Handy–Bessis bounds for a planar rotor in the potential −8 cos φ + 3 cos 3φ

A planar rotor has H = n² + V in units of its rotational constant, with V = −8 cos φ + 3 cos 3φ and n = −i d/dφ on functions of period 2π. V has local minima of −7.79 at φ ≈ ±0.813; a local minimum of 5.00 at φ = π; a local maximum of −5.00 at φ = 0; local maxima of 7.79 at φ ≈ ±2.33. Bound the lowest level, E₀.

Bounds, including derived ones, are rounded outwards (lower ones down, upper ones up). Widths come from the printed numbers.

The lowest state has no node, so cₜ = ∫ψ cos tφ dφ are the moments of a positive measure. For a test function h, (H − E)h = R with
  R = −h″ + (−8 cos φ + 3 cos 3φ − E)h.
At E = E₀, ∫Rψ dφ = 0. Taking h = cos tφ gives
  1.5cₜ₊₃ − 4cₜ₊₁ + [t² − E]cₜ − 4cₜ₋₁ + 1.5cₜ₋₃ = 0
With c₀ = 1, in terms of E, c₁ and c₂,
  c₃ = (E + 8c₁)/3
  c₄ = (8 − 2c₁ + 2Ec₁ + 5c₂)/3
  c₅ = (8E + 79c₁ − 24c₂ + 6Ec₂)/9
  c₆ = (55 − 18E + 2E² − 160c₁ + 32Ec₁ + 64c₂)/9
  c₇ = (−768 + 136E + 989c₁ − 204Ec₁ + 12E²c₁ − 672c₂ + 78Ec₂)/27

Their Toeplitz matrix must be positive. Where that fails, some h has R > 0, which the integral above forbids at E₀. At E = −6.3,
  h = 3.6 − cos φ + 2 cos 2φ − cos 3φ
  h″ = cos φ − 8 cos 2φ + 9 cos 3φ
  R = 25.18 − 41.1 cos φ + 27.1 cos 2φ − 12.5 cos 3φ + 2.5 cos 4φ + 3 cos 5φ − 1.5 cos 6φ
R is positive, with minimum 0.23 at φ ≈ ±0.713. As h > 0 too, the local energy E + R/h exceeds E, and E₀ > −6.3 (Barta).
At E = −5.633,
  h = 164.9 + 212 cos φ + 48 cos 2φ − 27 cos 3φ − 21 cos 4φ − 4.4 cos 5φ + cos 7φ
  h″ = −212 cos φ − 192 cos 2φ + 243 cos 3φ + 336 cos 4φ + 110 cos 5φ − 49 cos 7φ
  R = 40.3817 − 64.504 cos φ + 33.784 cos 2φ − 8.391 cos 3φ − 9.193 cos 4φ + 21.2148 cos 5φ − 26.9 cos 6φ + 23.133 cos 7φ − 10.6 cos 8φ + 1.5 cos 10φ
R is positive, with minimum 0.22 at φ ≈ ±0.681. Also h > 0, so E₀ > −5.633.
At E = −5.44,
  h = −100 − 170 cos φ − 34 cos 2φ + 13 cos 3φ + 20 cos 4φ + cos 5φ
  h″ = 170 cos φ + 136 cos 2φ − 117 cos 3φ − 320 cos 4φ − 25 cos 5φ
  R = 155.5 − 179.8 cos φ + 53.54 cos 2φ − 56.28 cos 3φ + 117.8 cos 4φ − 100.56 cos 5φ + 15.5 cos 6φ + 30 cos 7φ + 1.5 cos 8φ
R is positive, with minimum 4.0 at φ ≈ ±0.396. Here h changes sign at φ ≈ ±1.96. Kept only where h < 0, so that hR < 0, the test function is a trial state of energy below E, so E₀ < −5.44.
At E = −5.616,
  h = −140.6 − 208 cos φ − 35 cos 2φ + 19 cos 3φ + 22 cos 4φ + 2.7 cos 5φ + 0.5 cos 6φ − cos 7φ
  h″ = 208 cos φ + 140 cos 2φ − 171 cos 3φ − 352 cos 4φ − 67.5 cos 5φ − 18 cos 6φ + 49 cos 7φ
  R = 70.8904 − 130.828 cos φ + 111.49 cos 2φ − 91.346 cos 3φ + 75.252 cos 4φ − 59.8368 cos 5φ + 42.508 cos 6φ − 23.616 cos 7φ + 8.05 cos 8φ + 0.75 cos 9φ − 1.5 cos 10φ
R is positive, with minimum 0.14 at φ ≈ ±1.08. Here h changes sign at φ ≈ ±2.34, so E₀ < −5.616.
The table has the best bounds found as more moments are used, each with an exactly checked h. Diagonalization guides the search for E. The interval's width is relative to the first excitation energy, E₁ − E₀ ≈ 1.88.

moments up to | largest parity block | E₀ | width | seconds
harmonic 4 | 3 | [−7.41, 0.02] | 4.0 | 0.03
harmonic 6 | 4 | [−6.08, −4.27] | 0.96 | 0.02
harmonic 8 | 5 | [−5.77, −5.49] | 0.15 | 0.03
harmonic 10 | 6 | [−5.631, −5.618] | 0.0069 | 0.04
harmonic 12 | 7 | [−5.6257, −5.6227] | 0.0016 | 0.04
harmonic 14 | 8 | [−5.624275, −5.624191] | 4.5×10⁻⁵ | 0.05
harmonic 16 | 9 | [−5.6242359, −5.6242303] | 3.0×10⁻⁶ | 0.06
harmonic 20 | 11 | [−5.62423309, −5.62423308] | 5.3×10⁻⁹ | 0.09

E₀ is concave in the coefficient of cos φ in V, with slope ⟨cos φ⟩. The same method gives E₀ ≥ −5.9359804 at −8.4 and E₀ ≥ −5.3152032 at −7.6. The chords to E₀ ≤ −5.62423308 at −8 put ⟨cos φ⟩ in [0.7725, 0.7794], and diagonalization gives 0.7760.

Let E* be the lowest level for V = −4 cos φ + 3 cos 3φ. With test functions h,
  R = −h″ + (−4 cos φ + 3 cos 3φ − E)h
  1.5cₜ₊₃ − 2cₜ₊₁ + [t² − E]cₜ − 2cₜ₋₁ + 1.5cₜ₋₃ = 0
  c₃ = (E + 4c₁)/3
  c₄ = (4 − 2c₁ + 2Ec₁ + c₂)/3
  c₅ = (4E + 19c₁ − 24c₂ + 6Ec₂)/9
At E = −2.7,
  h = 215.8 + 238 cos φ + 2.5 cos 2φ − 60 cos 3φ − 26 cos 4φ − 1.5 cos 5φ + 2 cos 6φ + cos 7φ
  h″ = −238 cos φ − 10 cos 2φ + 540 cos 3φ + 416 cos 4φ + 37.5 cos 5φ − 72 cos 6φ − 49 cos 7φ
  R = 16.66 − 22.85 cos φ + 15.5 cos 2φ − 4.6 cos 3φ − 4.7 cos 4φ + 10.2 cos 5φ − 11.6 cos 6φ + 8.7 cos 7φ − 4.25 cos 8φ + 3 cos 9φ + 1.5 cos 10φ
R is positive, with minimum 0.43 at φ ≈ ±1.00. Also h > 0, so E* > −2.7.
At E = −2.675,
  h = −210.8 − 247 cos φ + 1.6 cos 2φ + 58 cos 3φ + 27 cos 4φ + 1.3 cos 5φ − 2 cos 6φ − cos 7φ
  h″ = 247 cos φ − 6.4 cos 2φ − 522 cos 3φ − 432 cos 4φ − 32.5 cos 5φ + 72 cos 6φ + 49 cos 7φ
  R = 17.11 − 24.825 cos φ + 20.13 cos 2φ − 15.45 cos 3φ + 13.625 cos 4φ − 11.6225 cos 5φ + 9.05 cos 6φ − 7.175 cos 7φ + 3.95 cos 8φ − 3 cos 9φ − 1.5 cos 10φ
R is positive, with minimum 0.29 at φ = 0. Here h changes sign at φ ≈ ±2.84, so E* < −2.675.
Moments up to harmonic 20 put E* in [−2.68736121, −2.68736118], and E* − E₀ in [2.93687187, 2.93687191].